Temple and Schur bounds for Fe₄ as a sulfide-bridged chain

All 4 sites are Fe²⁺ (s = 2). H = Σ J Sᵢ·Sⱼ over 3 bonds (model values, cm⁻¹):
J = 60 on 2–3
J = 50 on 3–4
J = 40 on 1–2
Bound E(S), the lowest energy of total spin S, and find the ground state's spin.

Bounds are rounded outwards (lower ones down, upper ones up), and the squared elements w and the terms of Schur's sum are rounded up. Errors and differences come from the printed numbers.

With S(…) summing spins, H is H₀ = 50 S(2,4)·S₃ plus V = 40 S₁·S₂ + 10 S₂·S₃. If S(2,4) and S(2,3,4) have spins a and b, H₀ has Kambe's levels ε = −25 a(a+1) + 25 b(b+1) − 150. Piece by piece,
  10 S₂·S(1,3) ≥ −10×2×(4 + 1) = −100
  30 S₁·S₂ ≥ −30×2×(2 + 1) = −180
Pairs in several pieces get their full J: 30 + 10 = 40 on 1–2. So V ≥ −100 − 180 = −280.

By Weyl, a sector's nth level is at least its nth ε − 280; ρ is this bound for n = 2. Its first Kambe state has ⟨H⟩ = η ≥ E, where each bond of V adds J × projection factors × the dot product of the groups it joins. V's squared elements w to other states follow from 6j symbols, and only nonzero ones are listed. Temple gives E ≥ η − Σw/(ρ − η) if η < ρ. The Schur complement gives E ≥ L if L < ρ and Σ w/(ε − 280 − L) ≤ η − L.

S = 0, 5 multiplets: (a, b) = (4, 2) at ε = −500, (3, 2) at −300, (2, 2) at −150, (1, 2) at −50, …
  η = −500 + 40×(5/6)×(−6) + 10×(1/2)×(−10) = −750, and ρ = −580.
  To (3, 2) at −300: w = (40 − 10)²×9/7 < 1158
  Temple: E ≥ −750 − 1158/170 ≥ −756.82.
  Schur: L = −756.56 works, as 1158/176.56 ≤ 6.559 ≤ 6.56.

S = 1, 12 multiplets: (a, b) = (4, 2) at ε = −500, (3, 1) at −400, (4, 3) at −350, (3, 2) at −300, …
  η = −500 + 40×(5/6)×(−5) + 10×(1/2)×(−10) = −2150/3, between −716.6667 and −716.6666, and ρ = −680.
  To (3, 1) at −400: w = 40²×81/70 < 1851.5
  To (4, 3) at −350: w = 40²×5/9 < 888.89
  To (3, 2) at −300: w = (5×40 − 6×10)²×1/28 = 700
  To (3, 3) at −150: w = 40²×1/105 < 15.239
  Temple: E ≥ −716.6667 − 3455.629/36.6666 ≥ −810.92, worse than Weyl's −780.
  Schur: L = −753.25 works, as 1851.5/73.25 + 888.89/123.25 + 700/173.25 + 15.239/323.25 ≤ 25.2765 + 7.2121 + 4.0405 + 0.0472 = 36.5763 ≤ 36.5833.

S = 2, 16 multiplets: (a, b) = (4, 2) at ε = −500, (3, 1) at −400, (4, 3) at −350, (2, 0) at −300, …
  η = −500 + 40×(5/6)×(−3) + 10×(1/2)×(−10) = −650, and ρ = −680.
  To (3, 1) at −400: w = 40²×27/10 = 4320
  To (4, 3) at −350: w = 40²×10/7 < 2286
  To (3, 2) at −300: w = (40 − 2×10)²×9/28 < 128.6
  To (3, 3) at −150: w = 40²×6/245 < 39.19
  Temple fails, as η ≥ ρ.
  Schur: L = −741.58 works, as 4320/61.58 + 2286/111.58 + 128.6/161.58 + 39.19/311.58 ≤ 70.153 + 20.488 + 0.796 + 0.126 = 91.563 ≤ 91.58.

S = 3, 17 multiplets: (a, b) = (4, 2) at ε = −500, (3, 1) at −400, (4, 3) at −350, (3, 2) at −300, …
  η = −500 + 0 + 10×(1/2)×(−10) = −550, and ρ = −680.
  To (3, 1) at −400: w = 40²×108/35 < 4937.2
  To (4, 3) at −350: w = 40²×15/7 < 3428.6
  To (3, 2) at −300: w = 10²×9/7 < 128.58
  To (3, 3) at −150: w = 40²×9/245 < 58.776
  Temple fails, as η ≥ ρ.
  Schur: L = −718.42 works, as 4937.2/38.42 + 3428.6/88.42 + 128.58/138.42 + 58.776/288.42 ≤ 128.506 + 38.7763 + 0.929 + 0.2038 = 168.4151 ≤ 168.42.

Diagonalization certifies −753.8993 ≤ E(0) ≤ −753.8992. Errors from that upper end, relative to η − E ≈ −750 + 753.8992 = 3.8992, with Schur and Ritz keeping the lowest Kambe states exactly:
  Weyl: ≥ −780 (669%)
  Temple: ≥ −756.82 (75%)
  1 state: ≥ −756.56 (68%), ≤ −750 (100%)
  2 states: ≥ −753.956 (1.5%), ≤ −753.808 (2.3%)
  3 states: ≥ −753.9003 (0.028%), ≤ −753.8974 (0.046%)
Second-order perturbation theory, −750 − 1158/200 ≈ −755.79, is too low by 48% of η − E.

For other spins Weyl gives E(4) ≥ −780 from (4, 2), E(5) ≥ −630 from (4, 3), E(6) ≥ −430 from (4, 4), and no less for the rest. Schur improves that to E(4) ≥ −645.69. So S = 0 is lowest, by between −753.25 + 753.8992 = 0.6492 and −716.6666 + 753.8993 = 37.2327 cm⁻¹.